Eleven impenetrable particles of unequal masses

Point particles of masses 1, 1, 2, 1, 1, 6, 2, 1, 6, 2 and 1 keep that order in a hard box of length 1. H = −Σ(1/mᵢ)∂ᵢ², and ψ vanishes at every contact, so this is a billiard in an 11-simplex. Bound its ground energy E, in units of π².

Bounds are rounded outwards (lower ones down, upper ones up). Percentages come from the printed bounds.

Equal masses m are free fermions with E = 506/m, and adding mass lowers E, so 253/3 ≤ E ≤ 506.

Let s₀, …, s₁₁ be the gaps. Their product φ is positive, and its local energy Hφ/φ, whose minimum is a lower bound (Barta), is 2/(s₀s₁) + 2/(s₁s₂) + 1/(s₂s₃) + 2/(s₃s₄) + 2/(s₄s₅) + 1/(3s₅s₆) + 1/(s₆s₇) + 2/(s₇s₈) + 1/(3s₈s₉) + 1/(s₉s₁₀) + 2/(s₁₀s₁₁). Apply AM–GM with the weights (8, 6, 4, 6, 7, 2, 5, 7, 2, 5, 8)/60. The resulting monomial is least at s = (8, 14, 10, 10, 13, 9, 7, 12, 9, 7, 13, 8)/120, so π²E ≥ 8×60³/(6¹²·7²⁸·8³⁶·9¹⁸·10³⁰·12¹⁶·13²⁶·14¹⁴)^(1/60), or E ≥ 212.4.

Dropping the kinetic energy of every (k + 1)-th particle turns it into a wall that may stand anywhere. A block between walls costs e/length², and by Hölder the blocks together cost at least (Σ∛e)³. Unequal blocks are triangles and tetrahedra, certified by finite elements. Their e and all cube roots are rounded down.

k | frozen particles | blocks' masses and e | cost
1 | 1, 3, 5, 7, 9, 11 | (1) 1; (1) 1; (6) 1/6; (1) 1; (2) 1/2 | (1 + 1 + 0.550 + 1 + 0.793)³ ≥ 81.91
1 | 2, 4, 6, 8, 10 | (1) 1; (2) 1/2; (1) 1; (2) 1/2; (6) 1/6; (1) 1 | (1 + 0.793 + 1 + 0.793 + 0.550 + 1)³ ≥ 135.4
2 | 1, 4, 7, 10 | (1, 2) 3.643; (1, 6) 2.475; (1, 6) 2.475; (1) 1 | (1.538 + 1.352 + 1.352 + 1)³ ≥ 144.0
2 | 2, 5, 8, 11 | (1) 1; (2, 1) 3.643; (6, 2) 1.555; (6, 2) 1.555 | (1 + 1.538 + 1.158 + 1.158)³ ≥ 114.3
2 | 3, 6, 9 | (1, 1) 5; (1, 1) 5; (2, 1) 3.643; (2, 1) 3.643 | (1.709 + 1.709 + 1.538 + 1.538)³ ≥ 273.8
3 | 1, 5, 9 | (1, 2, 1) 11.72; (6, 2, 1) 6.832; (2, 1) 3.643 | (2.271 + 1.897 + 1.538)³ ≥ 185.7
3 | 2, 6, 10 | (1) 1; (2, 1, 1) 11.25; (2, 1, 6) 6.729; (1) 1 | (1 + 2.240 + 1.887 + 1)³ ≥ 230.0
3 | 3, 7, 11 | (1, 1) 5; (1, 1, 6) 8.718; (1, 6, 2) 7.398 | (1.709 + 2.058 + 1.948)³ ≥ 186.6
3 | 4, 8 | (1, 1, 2) 11.25; (1, 6, 2) 7.398; (6, 2, 1) 6.832 | (2.240 + 1.948 + 1.897)³ ≥ 225.3

Each particle moves in k of its k + 1 rows, so E ≥ 81.91 + 135.4 ≥ 217.3, E ≥ (144.0 + 114.3 + 273.8)/2 ≥ 266.0 and E ≥ (185.7 + 230.0 + 186.6 + 225.3)/3 ≥ 275.8. From above, try Πsᵃ, with a power a for each gap.

gap | adjacent Σ1/m | a | Σ(1/m)/(2a − 1) | mean s
s₀ | 1 | 5/4 | 2/3 | 3.5/47 = 0.074
s₁ | 1 + 1 = 2 | 7/4 | 4/5 | 4.5/47 = 0.096
s₂ | 1 + 1/2 = 3/2 | 3/2 | 3/4 | 4/47 = 0.085
s₃ | 1/2 + 1 = 3/2 | 3/2 | 3/4 | 4/47 = 0.085
s₄ | 1 + 1 = 2 | 7/4 | 4/5 | 4.5/47 = 0.096
s₅ | 1 + 1/6 = 7/6 | 3/2 | 7/12 | 4/47 = 0.085
s₆ | 1/6 + 1/2 = 2/3 | 5/4 | 4/9 | 3.5/47 = 0.074
s₇ | 1/2 + 1 = 3/2 | 3/2 | 3/4 | 4/47 = 0.085
s₈ | 1 + 1/6 = 7/6 | 3/2 | 7/12 | 4/47 = 0.085
s₉ | 1/6 + 1/2 = 2/3 | 5/4 | 4/9 | 3.5/47 = 0.074
s₁₀ | 1/2 + 1 = 3/2 | 3/2 | 3/4 | 4/47 = 0.085
s₁₁ | 1 | 5/4 | 2/3 | 3.5/47 = 0.074

With Σ(2a + 1) = 47 and the fourth column's sum, Dirichlet's integral gives π²E ≤ 46×45×(719/90)/4. A polynomial factor improves on it:

degree | terms | E ≤ | excess over 275.8 | time
0 | 1 | 418.9 | 52% | 8 ms
1 | 12 | 415.1 | 51% | 9 ms
2 | 78 | 382.0 | 39% | 20 ms
3 | 364 | 374.0 | 36% | 0.3 s

So 275.8 ≤ E ≤ 374.0, where the lower bound is that of k = 3. The last trial state has the mean gaps (0.077, 0.098, 0.089, 0.089, 0.098, 0.082, 0.068, 0.087, 0.081, 0.068, 0.087, 0.076).